Temple's bound for H₁₁¹⁰⁺ as a centred pentagonal prism

Nucleus 1 (charge 1) is at (0,0,0); nuclei 2–6 (charge 1) are at height z = 1.5, 2.125 from the z axis, at azimuths 0°, 72°, …, 288°; nuclei 7–11 (charge 1) are at height z = −1.5, 2.125 from the z axis, at azimuths 0°, 72°, …, 288°. They are held fixed. An electron in ℝ³, at distances r₁, …, r₁₁ from them, has H = −½Δ − 1/r₁ − … − 1/r₁₁ in atomic units. We enclose its ground energy E from a trial function's mean ⟨H⟩ and variance σ².

Bounds are rounded outwards (lower ones down, upper ones up), and gaps come from the printed numbers. Each basis's ⟨H⟩ and Eckart's numerator are rounded up, and ρ and Eckart's denominator down.

The point group D₅h makes the sites within {2–11} equivalent. The distances, which the sums use unrounded, are
site | to 1 | to 2–11 | others' charge/distance, summed | ⟨H⟩ in its 1s orbital
1 | – | 2.60 (×10) | 3.84 | −4.27
2 | 2.60 | 2.50 (×2), 3, 3.90 (×2), 4.04 (×2), 5.03 (×2) | 2.92 | −3.39

The ground state has no node, so the group leaves it unchanged, and all trial functions below are invariant too. If ρ is at most the next level of that symmetry, then ⟨(H−E)(H−ρ)⟩ ≥ 0, so E ≥ ⟨H⟩ − σ²/(ρ − ⟨H⟩) once ⟨H⟩ < ρ. Birman–Schwinger with N Sturmian shells on each of the 11 sites and a bounded tail certifies these floors under the first three such levels:
N | lowest | second | third | time
2 | −9.40 | −9.39 | −7.41 | 10 ms
4 | −4.78 | −4.56 | −3.86 | 10 ms
6 | −4.37 | −3.57 | −2.97 | 20 ms
8 | −4.35 | −3.45 | −2.93 | 40 ms
12 | −4.34 | −3.42 | −2.93 | 0.2 s
18 | −4.329 | −3.407 | −2.927 | 3.1 s
So take ρ = −3.41.

As a first trial function u, add up
3e^(−0.12r₁²) + 10e^(−0.6r₁²) + 6e^(−4r₁²);
e^(−4rᵢ²) for i = 2–11.
With T = −½Δ and V = T − H, normalized u has ⟨T⟩ = 0.526, ⟨V⟩ = 4.794, ‖Tu‖² = 1.073, 2⟨Tu,Vu⟩ = 6.713 and ⟨V²⟩ = 24.229. So ⟨H⟩ is in [−4.268, −4.267] and σ² = ‖Hu‖² − ⟨H⟩² ≈ 1.073 − 6.713 + 24.229 − 18.215, from unrounded integrals, is at most 0.375, which gives E ≥ −4.268 − 0.375/0.857 ≥ −4.71.

Now give each site Gaussians with exponents 0.03×2.5ʲ, j = 0–31 for s, 1–10 for p, 1–6 for d and 2–4 for f, and keep their combinations of that symmetry; the interval integrals take 17 s. Temple uses the Ritz vector, and Lehmann's bound is Temple's maximized over the basis, which grows in j or in angular momentum, whichever gives the smaller σ². The split is the percentage of σ² within 0.1 of a site, from 0.1 to 1, and beyond 1 (uncertified).
basis | size | ⟨H⟩ | σ² ≤ | split | Temple | Lehmann | its gap/(−E)
s, j≤3 | 8 | −4.281 | 0.393 | 37/55/8 | −4.74 | −4.65 | 8.5%
s, j≤6 | 14 | −4.324 | 0.235 | 82/16/2 | −4.59 | −4.52 | 4.5%
s, j≤10 | 22 | −4.3254 | 0.0578 | 76/17/7 | −4.389 | −4.379 | 1.2%
s, j≤15 | 32 | −4.3254 | 0.0191 | 29/50/21 | −4.347 | −4.341 | 0.36%
sp, j≤15 | 52 | −4.32743 | 0.00651 | 71/18/11 | −4.3346 | −4.3331 | 0.13%
sp, j≤20 | 62 | −4.32743 | 0.00281 | 33/41/26 | −4.3305 | −4.3293 | 0.043%
spd, j≤20 | 86 | −4.327589 | 0.000644 | 75/12/13 | −4.32830 | −4.32819 | 0.014%
spd, j≤25 | 96 | −4.327589 | 0.000236 | 31/32/37 | −4.32785 | −4.32778 | 0.0044%
spdf, j≤25 | 108 | −4.3276003 | 7.27×10⁻⁵ | 64/13/23 | −4.327680 | −4.327674 | 0.0017%
spdf, j≤31 | 120 | −4.3276003 | 3.03×10⁻⁵ | 12/32/56 | −4.327634 | −4.327628 | 0.00064%
In the last row Temple's bound is 3.03×10⁻⁵/0.918 ≈ 3.3×10⁻⁵ under ⟨H⟩, and beats the Sturmian floor −4.329.

Raising the top exponent from 7.3 to 286 divides σ² by 4.1 and lifts Temple's bound by 0.20, while the unrounded ⟨H⟩ moves by 0.001. A missing cusp costs variance in proportion to (charge × ψ)² at the site. The best ψ has |ψ| = 0.60 at {1} and |ψ| = 0.075 at {2–11}, which, counting every site, predicts shares of 86% and 14%; within 0.1 of the sites, the row s, j≤6 has 87% and 13%.

Leaving out some of the 120 functions moves the two unrounded bounds as follows:
left out | ⟨H⟩ rises by | Lehmann falls by
j>10 | 5.6×10⁻⁶ | 0.037
exponents up to 0.075 | 1.8×10⁻⁷ | 2.0×10⁻⁶
p | 0.00088 | 0.0034
d | 0.00013 | 0.00098
f | 1.1×10⁻⁵ | 0.00010
those on {1} | 0.031 | 0.012
those on {2–11} | 0.015 | 0.010

The second level's floor from N = 4, −4.56, is under E itself and can't serve as ρ. With ρ = −3.57 from N = 6, Temple's last gap would be 4.0×10⁻⁵ in place of 3.3×10⁻⁵. Ignoring symmetry, ρ couldn't exceed the first excited level, about −3.702 (uncertified), which would widen the gap at least 1.4-fold. Lehmann's method with two levels under ρ = −2.93 gives E ≥ −4.327619. Its floor for the second level of this symmetry, with the second Ritz value, puts that level in [−3.40351, −3.40338], which is [0.92409, 0.92424] above E. By Eckart's inequality, at most (⟨H⟩ − E)/(ρ − E) ≤ 1.9×10⁻⁵/0.917 ≤ 2.1×10⁻⁵ of the last Ritz vector's squared norm lies outside the true state. Altogether −4.327619 ≤ E ≤ −4.3276003.